Diffusion coefficient of a generalized exclusion process with up to 3 particles a site

Each site of an infinite chain holds 0 to 3 particles. Strings of adjacent sites change at these rates:
10 ⇌ 01: 4 both ways
11 ⇌ 02: 3/2 forward, 3 back
12 ⇌ 03: 2 forward, 1 back
20 ⇌ 11: 3 forward, 3/2 back
21 ⇌ 12: 1 both ways
22 ⇌ 13: 4 forward, 1 back
30 ⇌ 21: 1 forward, 2 back
31 ⇌ 22: 1 forward, 4 back
32 ⇌ 23: 1 both ways
In equilibrium the sites are independent, and 0, 1, 2, 3 have probabilities 2/7, 2/7, 1/7, 2/7. Particles are conserved, so there is no gap: if nothing else is conserved, hydrodynamics predicts that a wave of small wave number k relaxes at the rate Dk². Bound the Green–Kubo coefficient D.

Bounds are rounded outwards (lower ones down, upper ones up). Percentages come from the printed bounds, and the one after “at least” is rounded down.

The density is 10/7, and the particle number's variance per site is χ = 68/49. By the Varadhan–Spohn formula, Dχ is the infimum of ΣPc(d + δG)². The sum is over the forward moves, of probability P, rate c and particle displacement d, and δG is the change in any weighted count G of local patterns. G = 0 gives Dχ ≤ (4/49)(4) + (4/49)(3/2) + (2/49)(2) + (2/49)(3) + (2/49) + (1/49)(4) + (4/49) + (4/49) + (2/49) = 48/49, so D ≤ 12/17.

Upper bounds. Let N count a pattern, with * for any site. Scaling one count optimally removes b²/A, where b = ΣPc·d·δG and A = ΣPc·δG². For G = N(13) − N(31), the flux Pc splits by (d, δG) as (1, −2): 16/2401, (1, −1): 312/2401, (1, 0): 1240/2401, (1, 1): 720/2401, (1, 2): 64/2401. The distinct gains from a pattern of up to 2 sites that contains no 0, alone or less its mirror image:
G | b | A | D ≤
N(12) | −4/343 | 768/2401 | 0.7056
N(13) | 36/343 | 124/343 | 0.6840
N(23) | 8/343 | 384/2401 | 0.7035
N(12) − N(21) | −8/343 | 1208/2401 | 0.7052
N(13) − N(31) | 72/343 | 1352/2401 | 0.6495
N(23) − N(32) | 16/343 | 768/2401 | 0.7010
Together, N(13) − N(31) and N(23) − N(32) have A = [[1352,−480], [−480,768]]/2401 and b = (72/343, 16/343). The weights −A⁻¹b = (−287/526, −0.487) remove b·A⁻¹b, and give D ≤ 0.6070.

Lower bounds. Take other reversible rates a, of either sign, on the same moves, such that forward minus backward rates in a window equal h(window less its last site) − h(window less its first). Then ΣPa·δG = 0 for every G, and Cauchy–Schwarz gives Dχ ≥ (ΣPad)²/Σ(Pa²/c).
With each rule padded to 2 sites, take a = 3 for 10→01, 1 for 11→02, 8 for 12→03, 2 for 20→11, 7 for 21→12, 4 for 22→13, 4 for 30→21, 1 for 31→22, 2 for 32→23. Then h = 3[1] + 2[2] + 4[3], where brackets test a pattern. So Dχ ≥ (78/49)²/(769/147), and D ≥ 0.3490.

Optimizing over all patterns, or all such rates, within a window:
sites | independent choices of a | D ≥ | D ≤ | seconds
2 | 3 | 0.3491 | 0.6067 | <0.01
3 | 3 | 0.3491 | 0.5932 | 0.2
4 | 24 | 0.5501 | 0.5905 | 1
5 | 78 | 0.5588 | – | 2

So 0.5588 ≤ D ≤ 0.5905, a width of 5.4% of the upper bound. The uncorrelated estimate G = 0 is too high by at least 19%. With the same rates at other densities (a on 4 sites, G on 3):
density | bound from G = 0 | D ≥ | D ≤
186/1631 | 3.247 | 3.235 | 3.240
30/77 | 1.863 | 1.756 | 1.798
186/71 | 0.5395 | 0.5024 | 0.5066
4554/1559 | 0.7119 | 0.7069 | 0.7073